Heat-bath dynamics of a solid-on-solid interface between two walls

Each site of an infinite chain has a height from 0 to 3. A configuration's weight has a factor 1/2 for each step of size 1, 1/4 for each step of size 2, 1/8 for each step of size 3 and 4 for each site of height 0. At rate 1 each site is redrawn given all the others. Bound the generator's gap Δ in equilibrium.

All bounds are rounded outwards (lower ones down, upper ones up). The percentage width comes from the printed bounds.

Minus the generator is H = Σhᵢ, with projectors hᵢ = 1 − (conditional average over site i). In each context, with a dot for that site, the odds of 0:1:2:3 are
256:16:4:1 in 0·0
64:16:4:1 in 0·1 1·0
16:4:4:1 in 0·2 2·0
4:1:1:1 in 0·3 3·0
16:16:4:1 in 1·1
4:4:4:1 in 1·2 2·1
1:1:1:1 in 1·3 3·1
1:1:4:1 in 2·2
1:1:4:4 in 2·3 3·2
1:1:4:16 in 3·3

Path coupling gives Δ ≥ κ if a one-site difference between two copies always heals faster, by κ, than it spreads. The difference heals at rate 1, and spreads at the total variation by which it shifts a neighbour's law. When the site beyond is 0, 1, 2, 3, that is:
difference | either side | worst total
0/1 | 4032/23545, 1008/3145, 108/325, 9/28 | 216/325
0/2 | 1968/6925, 492/1105, 18/35, 18/35 | 36/35
0/3 | 684/1939, 171/340, 3/5, 48/77 | 96/77
1/2 | 12/85, 120/481, 30/91, 3/10 | 60/91
1/3 | 27/119, 27/74, 27/65, 21/44 | 21/22
2/3 | 18/175, 9/52, 9/35, 18/55 | 36/55
So κ = 1 − 96/77 = −19/77, which fails.

H² is H plus anticommutators, and only nearby ones can be negative. They obey {hᵢ,hⱼ} ≥ −c(hᵢ + hⱼ), with c the largest canonical correlation below 1 between the two sites, given the rest. The leading cases, one for each nonzero value:
context | joint weights | c²
0··0 | [[1024,64,16,4], [64,16,4,1], [16,4,4,1], [4,1,1,1]] | 0.0592
0··1 | [[256,64,16,4], [16,16,4,1], [4,4,4,1], [1,1,1,1]] | 0.100
0··2 | [[256,64,64,16], [16,16,16,4], [4,4,16,4], [1,1,4,4]] | 0.135
0··3 | [[256,64,64,64], [16,16,16,16], [4,4,16,16], [1,1,4,16]] | 0.153
1··1 | [[64,16,4,1], [16,16,4,1], [4,4,4,1], [1,1,1,1]] | 0.167
1··2 | [[64,16,16,4], [16,16,16,4], [4,4,16,4], [1,1,4,4]] | 0.218
1··3 | [[64,16,16,16], [16,16,16,16], [4,4,16,16], [1,1,4,16]] | 0.239
2··2 | [[16,4,4,1], [4,4,4,1], [4,4,16,4], [1,1,4,4]] | (625x − 36)(207025x² − 62721x + 1296) = 0, x = 0.281
2··3 | [[16,4,4,4], [4,4,4,4], [4,4,16,16], [1,1,4,16]] | 0.300
3··3 | [[4,1,1,1], [1,1,1,1], [1,1,4,4], [1,1,4,16]] | 0.330
So c ≤ 0.575: H² ≥ (1 − 2c)H has coefficient −3/20 and fails.

The transfer matrix on 0, 1, 2, 3 is [[32,4,2,1], [16,8,4,2], [8,4,8,4], [4,2,4,8]]/8. From (2x − 3)(8x³ − 44x² + 39x − 9) = 0 its top eigenvalue is 4.464, with left vector (1, 0.1640, 0.1049, 0.06306) and right (1, 0.6561, 0.4197, 0.2522). Unrounded, these give P(00) = 0.767, P(01) = 0.0629, P(02) = 0.0201, P(03) = 0.00605, P(10) = 0.0629, P(11) = 0.0206, P(12) = 0.00660, P(13) = 0.00198, P(20) = 0.0201, P(21) = 0.00660, P(22) = 0.00845, P(23) = 0.00254, P(30) = 0.00605, P(31) = 0.00198, P(32) = 0.00254, P(33) = 0.00305, which add up to 1 before rounding.

Upper bounds. A test function Σₓe^(ikx)uₓ gives Δ ≤ f/S, its Dirichlet form over its variance, per site. Below, [w] is 1 where the string w occurs and 0 elsewhere. For u = [00] at k = 0, f sums probability × rate × |change|² over one direction of each move that contributes: 0(1→0)0 0.0430 × 256/277 × 4; 0(1→0)1 0.0141 × 64/85 × 1; 0(1→0)2 0.00451 × 16/25 × 1; 0(1→0)3 0.00135 × 4/7 × 1; 0(2→0)0 0.0107 × 256/277 × 4; 0(2→0)1 0.00352 × 64/85 × 1; 0(2→0)2 0.00451 × 16/25 × 1; 0(2→0)3 0.00135 × 4/7 × 1; 0(3→0)0 0.00269 × 256/277 × 4; 0(3→0)1 0.000881 × 64/85 × 1; 0(3→0)2 0.00113 × 16/25 × 1; 0(3→0)3 0.00135 × 4/7 × 1; 1(1→0)0 0.0141 × 64/85 × 1; 1(2→0)0 0.00352 × 64/85 × 1; 1(3→0)0 0.000881 × 64/85 × 1; 2(1→0)0 0.00451 × 16/25 × 1; 2(2→0)0 0.00451 × 16/25 × 1; 2(3→0)0 0.00113 × 16/25 × 1; 3(1→0)0 0.00135 × 4/7 × 1; 3(2→0)0 0.00135 × 4/7 × 1; 3(3→0)0 0.00135 × 4/7 × 1. S is the Fourier sum of the covariances at all distances, and both come from unrounded values. The best few distinct bounds from each length of string, with k the best multiple of π/2 or π/3 for each u:
u | mean | covariance at distance 0, 1, … | k | S | f | Δ ≤
height | 0.208 | 0.322, 0.107, 0.0359 | 0 | 0.6447 | 0.2542 | 0.395
[0] | 0.856 | 0.123, 0.0338, 0.0104 | 0 | 0.2213 | 0.1037 | 0.469
[0] − [2] | 0.819 | 0.224, 0.0652, 0.0205 | 0 | 0.4153 | 0.1854 | 0.447
[0] − [3] | 0.843 | 0.160, 0.0479, 0.0155 | 0 | 0.3019 | 0.1306 | 0.433
[00] | 0.767 | 0.179, 0.0987, 0.0271 | 0 | 0.455 | 0.254 | 0.559
[33] | 0.00305 | 0.00304, 0.000674, 0.000144 | 0 | 0.00479 | 0.00442 | 0.923
Optimizing u on 2, 3, 4 sites (12, 48, 192 parameters, 0.2 s) gives Δ ≤ 0.386, 0.377, 0.374 at k = 0.

Lower bounds. Let εₘ be the least nonzero level of m consecutive terms with the worst fixed boundary. Terms more than 1 apart commute, so their products are ≥ 0, and ‖h‖ ≤ 1. Squaring the block and adding its translates, as Knabe did, then gives Δ ≥ (mεₘ − 1)/(m − 1), which no length below makes positive. Gosset and Mozgunov's weights j(m + 1 − j) on the terms give (25/21)(ε₄ − 1/5) at m = 4. A semidefinite program also finds a γ for which H² − γH splits into positive m-term pieces and positive distant products, so Δ ≥ γ.
m | largest matrix | εₘ ≥ | that boundary | Gosset–Mozgunov | unknowns in the program | γ | seconds
2 | 16 | 0.4253 | 3…3 | none | 96 | 0.101 | 0.1
3 | 64 | 0.2794 | 3…3 | none | 1920 | 0.226 | 3
4 | 256 | 0.2457 | 3…3 | 0.0544 | – | not run | 0.5

So 0.226 ≤ Δ ≤ 0.374, a width of 40% of the upper bound.